A triangle in the magnetic field B = 4

The vertices are (0, 0), (4, 1) and (3, 3). Bound the lowest eigenvalue λ₁ of the continuum (−i∇ − A)², with curl A = B and hard walls.

Bounds, including that on |A|, are rounded outwards (lower ones down, upper ones up). Percentages come from the printed bounds.

The flux is 4×4.5/2π = 2.86 quanta. Take A = B(0.2x − 0.6y + 0.4, 0.4x − 0.2y − 0.8).

corner | A/B | squared
(0, 0) | (0.4, −0.8) | 0.8
(4, 1) | (0.6, 0.6) | 0.72
(3, 3) | (−0.8, −0.2) | 0.68

So |A| ≤ 0.895B, and by the triangle inequality no √λₙ moves faster than 0.895 per unit of B. If the bound so carried for level n exceeds Ritz value n − 1, Lehmann–Goerisch restores tight lower bounds below n. Each step thus spends at least one level. At B = 0, where Lehmann–Goerisch starts the chain from Liu's bound on a higher level, 5.7678 ≤ λ₁ ≤ 5.7679. Each row carries one bound to the next field, checks it against the Ritz value below it, and encloses λ₁ there.

at the old B | new B | carried bound | Ritz | λ₁
λ₂₂ ≥ 79.29 | 0.26 | (√79.29 − 0.2327)² ≥ 75.19 | λ₂₁ ≤ 74.79 | 5.771 to 5.772
λ₂₁ ≥ 74.10 | 0.32 | (√74.10 − 0.0537)² ≥ 73.17 | λ₂₀ ≤ 72.56 | 5.773 to 5.774
λ₂₀ ≥ 71.95 | 0.34 | (√71.95 − 0.0179)² ≥ 71.64 | λ₁₉ ≤ 71.05 | 5.774 to 5.775
λ₁₉ ≥ 70.47 | 0.5 | (√70.47 − 0.1432)² ≥ 68.08 | λ₁₈ ≤ 67.63 | 5.781 to 5.782
λ₁₈ ≥ 67.15 | 0.52 | (√67.15 − 0.0179)² ≥ 66.85 | λ₁₇ ≤ 66.18 | 5.782 to 5.783
λ₁₇ ≥ 65.46 | 0.94 | (√65.46 − 0.3759)² ≥ 59.51 | λ₁₆ ≤ 59.14 | 5.816 to 5.817
λ₁₆ ≥ 58.73 | 1.06 | (√58.73 − 0.1074)² ≥ 57.09 | λ₁₅ ≤ 56.62 | 5.829 to 5.830
λ₁₅ ≥ 56.30 | 1.22 | (√56.30 − 0.1432)² ≥ 54.17 | λ₁₄ ≤ 53.76 | 5.849 to 5.850
λ₁₄ ≥ 53.43 | 1.38 | (√53.43 − 0.1432)² ≥ 51.35 | λ₁₃ ≤ 51.04 | 5.871 to 5.872
λ₁₃ ≥ 50.93 | 1.7 | (√50.93 − 0.2864)² ≥ 46.92 | λ₁₂ ≤ 46.69 | 5.925 to 5.926
λ₁₂ ≥ 46.50 | 1.96 | (√46.50 − 0.2327)² ≥ 43.38 | λ₁₁ ≤ 43.15 | 5.976 to 5.977
λ₁₁ ≥ 43.00 | 2 | (√43.00 − 0.0358)² ≥ 42.53 | λ₁₀ ≤ 42.21 | 5.985 to 5.986
λ₁₀ ≥ 42.09 | 2.5 | (√42.09 − 0.4475)² ≥ 36.48 | λ₉ ≤ 36.27 | 6.106 to 6.107
λ₉ ≥ 36.20 | 2.88 | (√36.20 − 0.3401)² ≥ 32.22 | λ₈ ≤ 32.09 | 6.215 to 6.216
λ₇ ≥ 31.51 | 3.44 | (√31.51 − 0.5012)² ≥ 26.13 | λ₆ ≤ 25.96 | 6.403 to 6.404
λ₆ ≥ 25.93 | 3.8 | (√25.93 − 0.3222)² ≥ 22.75 | λ₅ ≤ 22.60 | 6.540 to 6.541
λ₅ ≥ 22.58 | 4 | (√22.58 − 0.179)² ≥ 20.91 | λ₄ ≤ 19.17 | 6.62223 to 6.62224

After 17 steps with 651 quintic functions (2.9 s), 6.62223 ≤ λ₁ ≤ 6.62224, a width of 0.0012% of the magnetic shift, which is about 6.62224 − 5.7678 = 0.85444. Also 10.58 ≤ λ₂ ≤ 10.59 and 15.03 ≤ λ₃ ≤ 15.04. The Landau bound λ₁ ≥ B reaches 60% of λ₁, and the diamagnetic bound, which is the field-free 5.7678, reaches 87%. Uncertified, the field-free state has the position covariance C ≈ [0.157, 0.041; 0.041, 0.113], so its shift B² det C/tr C ≈ 0.952 in the best linear gauge is 1.11 times the true one.